Ground-state phase diagram of the hard-core lattice gas on the garnet lattice

The infinite garnet lattice has sites (0,2,−3), (−1,0,−2), (3,0,−2), (0,−2,−1), (2,−3,0), (−2,−1,0), (2,1,0), (−2,3,0), (0,2,1), (−3,0,2), (1,0,2), (0,−2,3), repeated with periods (4,4,4), (4,−4,4) and (−4,4,4), with metric R² = x² + y² + z². Each site has an occupation n = 0 or 1, and H = Σ V nᵢnⱼ − Σ μ nᵢ, counting each pair once, with couplings labelled by symmetry class. No two particles may form a pair of class 1 or 2.

class | R² | example | pairs per site
1 | 6 | (2,1,0) to (0,2,1) | 2
2 | 14 | (−2,−1,0) to (0,2,1) | 4
3 | 16 | (2,−3,0) to (2,1,0) | 1
4 | 20 | (−2,−1,0) to (2,1,0), ends share no class-1 neighbours | 2

Bound the ground-state energy per site, E₀, for all real V₃, V₄ and μ.

With spatial averages θ = ⟨n⟩ and P = ⟨nᵢnⱼ⟩, the energy per site is E = −μθ + V₃P₃ + 2V₄P₄. An inequality that holds in every state of a small cluster can be averaged over all the cluster's symmetry images. That makes it a linear constraint on these moments in any configuration, periodic or not. Below, a, b, c, … are the values on a cluster's sites, in order, and brackets give the classes of their pairs.

On the pair a (2,−3,0), b (2,1,0) [in class 3], L₁ = ⟨b(1−a)⟩ = θ − P₃ ≥ 0.
On (−2,−1,0), (2,1,0) [in class 4], L₂ = ⟨b(1−a)⟩ = θ − P₄ ≥ 0.
On the octahedron a (−1,0,−2), b (0,−2,−1), c (−2,−1,0), d (2,1,0), e (0,2,1), f (1,0,2) [ab, ac, ad, ae, bc, bd, bf, ce, cf, de, df, ef excluded; af, be, cd in class 4], the integer N = a+b+c+d+e+f has ⟨N⟩ = 6θ and ⟨N²⟩ = 6θ + 6P₄, so (N−1)(N−2) ≥ 0 gives L₃ = 1 − 6θ + 3P₄ ≥ 0.
On a (3,0,−2), b (0,−2,−1), c (2,−3,0), d (−2,−1,0), e (2,1,0), f (4,−2,1), g (0,2,1), k (−1,−4,2), l (−3,0,2), m (1,0,2), o (0,−2,3), add these lines, whose means follow the arrows:
  −o − 2(b + c + e + m) → −9θ
  2(bo + ce + lm) → 6P₃
  −fo − 2kl → −3P₄
  eo − ag → 0, in a further class 5, with R² = 22
  2el − 2ad → 0, in a further class 6, with R² = 30
Over 58 allowed states the least sum is −2, so L₄ = 2 − 9θ + 6P₃ − 3P₄ ≥ 0.

These, with the obvious P₃ ≥ 0 and P₄ ≥ 0, enclose a polytope with 6 vertices. As E is linear, its least value at a vertex bounds E₀ from below.

vertex | k with Lₖ = 0 | θ | P₃ | P₄ | E
I | 1, 2, 3, 4 | 1/3 | 1/3 | 1/3 | (V₃ + 2V₄ − μ)/3
II | 1, 3 | 1/6 | 1/6 | 0 | (V₃ − μ)/6
III | 2, 4 | 1/6 | 0 | 1/6 | (2V₄ − μ)/6
IV | 3 | 1/6 | 0 | 0 | −μ/6
V | 1, 2 | 0 | 0 | 0 | 0
VI | 3, 4 | 1/5 | 0 | 1/15 | (2V₄ − 3μ)/15

Periodic structures realize these:
I: particles only where x ≡ 1 mod 2 (12-site cell, space group I4₁/acd).
II: particles only where x ≡ 3 mod 4 (12-site cell, space group I-4c2).
III: particles only at (−2,3,0), (2,5,0), with periods (4,4,4), (4,−4,4), (−4,4,4) (12-site cell, space group Fddd).
IV: particles only at (2,1,0), (−2,3,0), with periods (4,4,4), (4,−4,4), (−4,4,4) (12-site cell, space group I4₁22).
V: the empty lattice.
VI: particles only at (0,2,−7), (0,−2,−5), (3,0,−2), (5,4,−2), (0,2,1), (0,−2,3), (4,2,3), (4,−2,5), (2,1,8), (−2,3,8), (0,−2,11), (0,2,13), with periods (8,0,0), (0,8,0), (4,4,20) (60-site cell, space group I4₁22).

As all 6 are realized, the bound is always exact. A realized vertex is a ground state wherever no adjacent vertex (in brackets) is lower:
I: μ ≥ V₃ + 4V₄ (II), μ ≥ 2V₃ + 2V₄ (III), μ ≥ V₃ + 2V₄ (V), 2μ ≥ 5V₃ + 8V₄ (VI).
II: V₃ + 4V₄ ≥ μ (I), V₃ ≤ 0 (IV), μ ≥ V₃ (V).
III: 2V₃ + 2V₄ ≥ μ (I), μ ≥ 2V₄ (V), 6V₄ + μ ≤ 0 (VI).
IV: V₃ ≥ 0 (II), μ ≥ 0 (V), 4V₄ ≥ μ (VI).
V: V₃ + 2V₄ ≥ μ (I), V₃ ≥ μ (II), 2V₄ ≥ μ (III), μ ≤ 0 (IV).
VI: 5V₃ + 8V₄ ≥ 2μ (I), 6V₄ + μ ≥ 0 (III), μ ≥ 4V₄ (IV).

The last table starts from the box in which each moment has its own range, and admits the Lₖ by cluster size. It counts the region's vertices and those that a structure realizes. The searches whose results were kept took 0.1 s, with candidate clusters and inequalities already listed.

inequalities | vertices | realized | relative volume
none | 8 | 1 | 295
up to 2 sites | 5 | 1 | 98.2
up to 6 sites | 5 | 4 | 1.36
up to 11 sites | 6 | 6 | 1.00